The form factor and mean inverse radius of a valence electron in Hellmann's pseudopotential, for l = 0

One particle moves in the 3D continuum with H = −½∇² + V, where V = −1/r + 2 exp(−r)/r. Its lowest state with angular momentum l = 0 is ψ, with energy E₀. Enclose the form factor F = ⟨sin(qr)/(qr)⟩ at q = 1/3 and the mean inverse radius ⟨1/r⟩, using trial functions that are exp(−κr) times a polynomial of n terms. Bounds are rounded outwards. Widths are taken from the printed bounds; other table entries, intermediate steps and diagnostics use unrounded values.

The bound τ is rounded up, except where it multiplies another number. The table's energies E are rounded up too.

The core term is positive, so V ≥ −1/r, and the second l = 0 level is at least that Coulomb problem's, β = −1/8.

Take the radial trial function φ = (1 + 2r)g, with g = exp(−3r/5). Averages over the density g²r² are [rᵏ exp(−μr)] = (108/125)(k + 2)!/(6/5 + μ)^(k + 3). Hφ = hg, with h = −12/(5r) + 11/50 − 9r/25 + (2/r + 4) exp(−r). The squared norm is 1 + 10 + 100/3 = 133/3, while [(1 + 2r)h] = −36/25 − 229/50 + 1/5 − 6 + 216/605 + 1728/1331 + 25920/14641 = −6145071/732050 ≈ −8.39433 and [h²] ≈ 1.62182. So E ≈ −0.18935, which before rounding leaves the variance σ² ≈ 0.00073052. By Temple and Eckart, φ's angle to ψ has tan θ ≤ τ = σ/(β − E) = 0.027028/0.064346 ≈ 0.421.

Expanding ⟨ψ|A|φ⟩ about either state shows that their means differ by at most τ(Δ + Δ_ψ), where Δ and Δ_ψ are the standard deviations of A in φ and ψ. For A = sin(r/3)/(r/3), φ has ⟨A⟩ ≈ 0.7107 and ⟨A²⟩ ≈ 0.55510, so Δ = 0.2236. The gap limits ψ's spread: Aψ's excited part has the energy ½⟨A′²⟩, so Δ_ψ² ≤ ⟨A′²⟩/(2(β − E)) ≤ 0.4646², as |A′| ≤ 1/6. So ⟨A⟩ ≤ 0.7107 + 0.4200×(0.2236 + 0.4646) ≈ 0.9998, and likewise ⟨A⟩ ≥ 0.421.

For A = 1/r, φ has ⟨A⟩ = 219/665 ≈ 0.3293 and ⟨A²⟩ = 534/3325, so Δ = 0.2284. For l = 0, the kinetic energy T obeys T/2 − 1/r ≥ −1, so T ≤ 2(H + 1), and Hardy's 1/r² ≤ 8T gives Δ_ψ² ≤ 12.97 − ⟨A⟩² ≤ 3.599², with the lower bound found next. So ⟨A⟩ ≤ 0.3293 + 0.4200×(0.2284 + 3.599) ≈ 1.937. From below, A ≥ 0 is enough (Weinhold): ⟨A⟩ ≥ ⟨ψ|A|φ⟩²/0.3293 ≥ (0.3293 − 0.4200×0.2284)²/(0.3293(1 + τ²)) ≈ 0.1406.

Each row takes the round κ with the least τ, in a range set by a numerical estimate of ⟨r⟩, with round coefficients up to n = 2 and Ritz vectors beyond, all evaluated in exact rationals. The times leave out the search:
n | κ | ms | E | σ | τ | F in φ | in ψ | ⟨1/r⟩ in φ | in ψ
1 | 1/4 | 0.4 | −0.163194 | 0.167 | 4.38 | 0.4793 | [−3.74, 1.00] | 0.2500 | [0.0, 17.4]
2 | 3/5 | 0.8 | −0.189345 | 0.0270 | 0.421 | 0.7107 | [0.42, 1.00] | 0.3293 | [0.14, 1.94]
3 | 4/5 | 2 | −0.189756 | 0.00822 | 0.127 | 0.7382 | [0.654, 0.822] | 0.3371 | [0.279, 0.821]
4 | no smaller τ found | – | – | – | – | – | – | – | –
6 | 3/4 | 6 | −0.189922 | 0.000837 | 0.0129 | 0.7284 | [0.719, 0.738] | 0.3338 | [0.328, 0.383]
8 | 1 | 7 | −0.189922 | 0.000545 | 0.00840 | 0.7284 | [0.722, 0.735] | 0.3338 | [0.330, 0.366]
12 | 1 | 18 | −0.189922 | 2.15×10⁻⁵ | 0.000331 | 0.72843 | [0.72821, 0.72866] | 0.3338 | [0.3336, 0.3351]

The last intervals are 0.062% and 0.45% of their middles wide. Finite differences (uncertified) give F = 0.7284 and ⟨1/r⟩ = 0.3338, and the rest of the spectrum from −0.0747, so β keeps 56% of the gap. The worked φ's true tan θ is 0.048, against 0.43. For F, the true Δ_ψ is 0.207, against the last row's bound of 0.463.